Two unequal rooms joined by two doors

The hard box 0 < x < 15, 0 < y < 10 has a thin hard wall at x = 12, open for 0 < y < 1 and 7 < y < 10. Bound the lowest levels of the continuum −∇².

Bounds, including those on the lowest level's shift, are rounded outwards (lower ones down, upper ones up). Gaps, percentages and the shift come from the printed numbers.

Without the wall, the first levels are 13π²/900 = 0.1426 and π²/36 = 0.2742. With the doors shut, the first is 61π²/3600 = 0.16723496. At energy E, the mode sin qy with q = mπ/10 has κ = √(q² − E), and with unit value at the wall and zero at both ends, its slope drops there by D = κ(coth 12κ + coth 3κ).

Weinstein's method lowers the levels by relaxing ψ = 0 on the wall to the single condition ∫gψ dy = 0. Take g = −1 on (1, 1.25), 4 on (1.25, 6.75) and 12 on (6.75, 7), so that G = ∫g sin qy dy = [−cos(q) + 5 cos(5q/4) + 8 cos(27q/4) − 12 cos(7q)]/q. At E = 0.166:

m | κ | D | G | G²/D ≤
1 | 0.25943i | −8.859 | 20.823 | −48.94
2 | 0.4783 | 1.014 | 4.461 | 19.63
3 | 0.8499 | 1.710 | −2.241 | 2.94
4 | 1.1888 | 2.379 | 3.738 | 5.88
5 | 1.517 | 3.034 | −3.167 | 3.31
6 | 1.8404 | 3.681 | −2.670 | 1.94
7 | 2.161 | 4.322 | 0.994 | 0.23
8 | 2.480 | 4.960 | −4.127 | 3.44
9 | 2.798 | 5.596 | −1.041 | 0.20
10 | 3.115 | 6.230 | 1.212 | 0.24

The later terms add at most 7.22, for a total of at most −3.91. A negative total means that the constraint removes the one level below E, so λ₁ ≥ 0.166. From above, let ψ solve −∇²ψ = Eψ in each room. Across the doors it is piecewise linear, with 0 at the ends and 1 at 0.5, 6 at 7.5 and 6 at 8.5. Its transform is F = [4 sin(q/2) − 2 sin(q) − 12 sin(7q) + 12 sin(15q/2) + 4 sin(17q/2)]/q². At E = 0.167:

m | κ | D | F | F²D ≤
1 | 0.2613503i | −48.23 | 6.087 | −1786
2 | 0.4773 | 1.012 | −9.532 | 92
3 | 0.8493 | 1.709 | 10.049 | 173
4 | 1.1883 | 2.379 | −6.591 | 104
5 | 1.517 | 3.034 | 2.907 | 26
6 | 1.840 | 3.680 | 1.420 | 8
7 | 2.161 | 4.322 | −2.248 | 22
8 | 2.480 | 4.960 | 2.595 | 34
9 | 2.7977 | 5.595 | −0.182 | 1
10 | 3.115 | 6.230 | −0.405 | 2

The later terms add at most 68, for a total of at most −1256. This has the sign of ∫|∇ψ|² − Eψ², so λ₁ ≤ 0.167. With several functions of each kind the sums become matrices, whose negative eigenvalues count the levels. The first row below starts afresh, with a constant g on each piece of wall and a single hat function in each door, and later rows subdivide these, most finely near the wall's tips.

functions g, ψ | λ₁ | λ₂ | λ₃ | λ₄ | λ₁'s gap/shift | time
1, 2 | 0.1655 to 0.1667 | 0.3610 to 0.3702 | 0.441 to 0.462 | 0.560 to 0.658 | 138% | 80 ms
6, 5 | 0.16631 to 0.16642 | 0.3683 to 0.3689 | 0.4599 to 0.4606 | 0.6479 to 0.6522 | 13% | 0.1 s
12, 12 | 0.166355 to 0.166377 | 0.3685 to 0.3688 | 0.4603 to 0.4605 | 0.6504 to 0.6512 | 2.5% | 0.2 s
24, 27 | 0.1663652 to 0.1663675 | 0.3686 to 0.3687 | 0.4604 to 0.4605 | 0.6508 to 0.6509 | 0.27% | 0.2 s

The shift of λ₁ from the shut room is 0.0008674 to 0.0008698, and the table divides by the first. That is 3.5% of what removing the wall would give, with 40% of it open.